An off-centre donor in a parabolic wire

The confinement has ω_x = 1 and ω_y = 1. In effective atomic units and without spin, H = ½p² + ½(x − 2)² + ½y² − 1/r. Enclose E, the lowest level with even parity under y → −y and even parity under z → −z, in the 3D continuum.

Bounds, including intermediate ones, are rounded outwards (lower ones down, upper ones up). Gaps and percentages come from the printed numbers.

Expanded, H = H₀ − 1/r with H₀ = ½p² + ½ρ² − 2x + 2, where ρ² = x² + y². Its normal modes have Ω = 1 along x; Ω = 1 along y, and motion along z is free. So its spectrum in the sector starts at E₀ = 1.

Dropping the harmonic terms leaves the Coulomb level n = 1, so E ≥ −1/2. Giving 0.36p² to the attraction puts its level n = 1 at −0.5/0.72. Then H₀ − 0.36p² starts at 1·√0.28 ≥ 0.5291. Together, E ≥ −0.1654. From above, the trial function e^(−λr) with nℓ, abs(m) = 1s, 0 has ⟨H⟩ = 0.5λ² − λ + 2 + 1/λ², and λ = 1.5 gives E ≤ 2.0695.

To prove E ≥ ε, show that H − ε has no negative eigenvalue. For a share t of the kinetic energy, write H − ε = [t(p² + λ²)/2 − 1/r] + W. The bracket is diagonal in the Sturmians, which are Coulomb functions with the common exponent λ and ⟨1/r⟩ = 1. Its entries are tλn − 1, with n = radial nodes + ℓ + 1, so only the first few are negative. If W ≥ 0, then W ≥ WP(PWP)⁻¹PW for any projector P (Aronszajn), and with P on a few Sturmians that leaves a finite matrix. For one function φ, with w = ⟨s, Wφ⟩ on each Sturmian s, the determinant changes sign, so that one negative eigenvalue is lifted, if ⟨φ, Wφ⟩ + Σw²/(tλn − 1) < 0. Sturmians left out of a table have w = 0.

Take t = 0.3, λ = 2 and ε = 0.23. Then H₀ − 0.15p² starts at 1·√0.7 ≥ 0.83666. That is at least ε + tλ²/2 = 0.83, so W ≥ 0. For the single Sturmian φ with nℓ, abs(m) = 1s, 0,
  Wφ = [1.4/r − 0.23 + ½ρ² − 2x]φ.
The table has each operator's element between s and φ at λ = 1. By scaling, w is their sum with the weights −0.23/2 = −0.115, 0.5/2³ = 0.0625 and −2/2² = −0.5, plus 1.4 for s = φ.
s (nℓ, abs(m)) | overlap | ρ² | x | w | tλn − 1 | w²/(tλn − 1)
1s, 0 | 1 | 2 | 0 | 1.410 | −0.4 | −4.970
2s, 0 | −√2/2 | −3√2 | 0 | −0.1838 | 0.2 | 0.1689
2p, 1 | 0 | 0 | −√2 | 0.7071 | 0.2 | 2.500
3s, 0 | 0 | 2√3 | 0 | 0.2165 | 0.8 | 0.05859
3p, 1 | 0 | 0 | √2/2 | −0.3536 | 0.8 | 0.1563
3d, 0 | 0 | −√6 | 0 | −0.1531 | 0.8 | 0.02930
4s, 0 | 0 | −1 | 0 | −0.06250 | 1.4 | 0.0028
4d, 0 | 0 | 1 | 0 | 0.06250 | 1.4 | 0.0028
The last column and ⟨φ, Wφ⟩ = 1.410 add up to −0.64 < 0. That lifts the bracket's only negative entry, so E ≥ 0.23.

A mixture φ = Σ c·s does better, at t = 0.42, λ = 1.3 and ε = 0.34. Then H₀ − 0.21p² starts at 1·√0.58 ≥ 0.76157. That covers ε + tλ²/2 = 0.6949. With ⟨X⟩ for ⟨s, Xφ⟩ at λ = 1.3,
  w = ⟨s, Wφ⟩ = 0.754·n·c + 0.815⟨1⟩ + 0.5⟨ρ²⟩ − 2⟨x⟩.
s (nℓ, abs(m)) | c | ⟨1⟩ | ⟨ρ²⟩ | ⟨x⟩ | w | tλn − 1 | w²/(tλn − 1)
1s, 0 | 10 | 7.1484 | 7.1722 | 1.6736 | 13.605 | −0.454 | −407.70
2s, 0 | 1 | −3.90082 | −12.9387 | −3.55030 | −1.0399 | 0.092 | 11.754
2p, 1 | −2 | −3.0769 | −10.924 | −6.5930 | 2.2003 | 0.092 | 52.623
3s, 0 | 0 | −0.94211 | 6.8480 | 2.8988 | −3.1414 | 0.638 | 15.468
3p, 1 | 0 | 1.5385 | 16.386 | 1.8172 | 5.8125 | 0.638 | 52.955
3d, 2 | 0 | 0 | 0 | 3.5503 | −7.1006 | 0.638 | 79.026
3d, 0 | 0 | 0 | −7.20739 | −2.04976 | 0.49583 | 0.638 | 0.385
4s, 0 | 0 | 0 | 1.2417 | −0.83681 | 2.2945 | 1.184 | 4.4466
4p, 1 | 0 | 0 | −10.3634 | 0.935585 | −7.0529 | 1.184 | 42.013
4d, 2 | 0 | 0 | 0 | −1.4494 | 2.8988 | 1.184 | 7.0972
4d, 0 | 0 | 0 | 0.68945 | 0.83681 | −1.3289 | 1.184 | 1.4915
4f, 1 | 0 | 0 | 5.6411 | 0 | 2.8206 | 1.184 | 6.7194
5s, 0 | 0 | 0 | −1.43936 | 0 | −0.71968 | 1.73 | 0.299
5p, 1 | 0 | 0 | 2.4427 | 0 | 1.2214 | 1.73 | 0.862
5d, 0 | 0 | 0 | 1.20426 | 0 | 0.60213 | 1.73 | 0.210
5f, 1 | 0 | 0 | −1.99444 | 0 | −0.99722 | 1.73 | 0.575
Here Σ cw = 130.6 and the last column sums to −131.8. Their total is negative, so E ≥ 0.34.

Now P takes all Sturmians with n ≤ N. The upper bound is Rayleigh–Ritz's in the same shells, with its own λ, and both are checked in interval arithmetic.
N | functions | λ | t | lower | upper | gap/binding | seconds, given λ
1 | 1 | 2.1 | 0.28 | 0.23 | 2.1 | 4.6 | 0.01
2 | 3 | 1.9 | 0.23 | 0.46 | 1.16 | 1.7 | 0.01
3 | 7 | 1.9 | 0.202 | 0.523 | 0.84 | 0.77 | 0.02
5 | 22 | 1.9 | 0.186 | 0.562 | 0.642 | 0.20 | 0.02
7 | 50 | 1.9 | 0.18 | 0.576 | 0.601 | 0.061 | 0.02
10 | 125 | 2.5 | 0.113 | 0.5869 | 0.5912 | 0.010 | 0.1
14 | 308 | 2.5 | 0.112 | 0.58963 | 0.59001 | 9.3e-4 | 0.6
17 | 525 | 3 | 0.081 | 0.589867 | 0.589934 | 1.6e-4 | 0.8
The binding energy obeys 0.410066 ≤ E₀ − E ≤ 0.410133, and relative gaps use its lower end. The earlier lower bounds fall short of the best upper one by 266% (free atom), 184% (shared kinetic energy), 88% (one-function projection) and 61% (mixture).

Perturbation theory from −1/2 adds 3 at first order, and −43/12 (ℓ = 0), −9 (ℓ = 1) and −5/6 (ℓ = 2) at second order. Its total, −10.9, is below the best lower bound by 2800% of the binding energy.

Keeping only the lowest angular momenta, at N = 14 and the same λ, with t searched afresh:
max ℓ | its weight in ψ at N = 17 (uncertified) | lower | upper
0 | 0.3481 | 0.19 | 2.1
1 | 0.4043 | 0.44 | 1.10
2 | 0.1538 | 0.526 | 0.76
3 | 0.0582 | 0.555 | 0.656
4 | 0.0225 | 0.569 | 0.617

The best Ritz function's moments (uncertified), with the first trial's in brackets, are ⟨1/r⟩ ≈ 0.517 (1.50), ⟨x²⟩ ≈ 3.67 (0.444), ⟨y²⟩ ≈ 0.469 (0.444), ⟨z²⟩ ≈ 2.12 (0.444) and ⟨x⟩ ≈ 1.76 (0).

Other levels, bounded the same way:
sector | level | lower | upper | level − E ≥ | ≤
odd in y, even in z | 1 | 1.6493 | 1.6511 | 1.0593 | 1.0613

Varying the offset, which leaves E₀ the same:
offset | binding at least | at most
0.2 | 1.01163 | 1.01164
1.2 | 0.69635 | 0.69637
2 | 0.41006 | 0.41014
2.6 | 0.3078 | 0.3101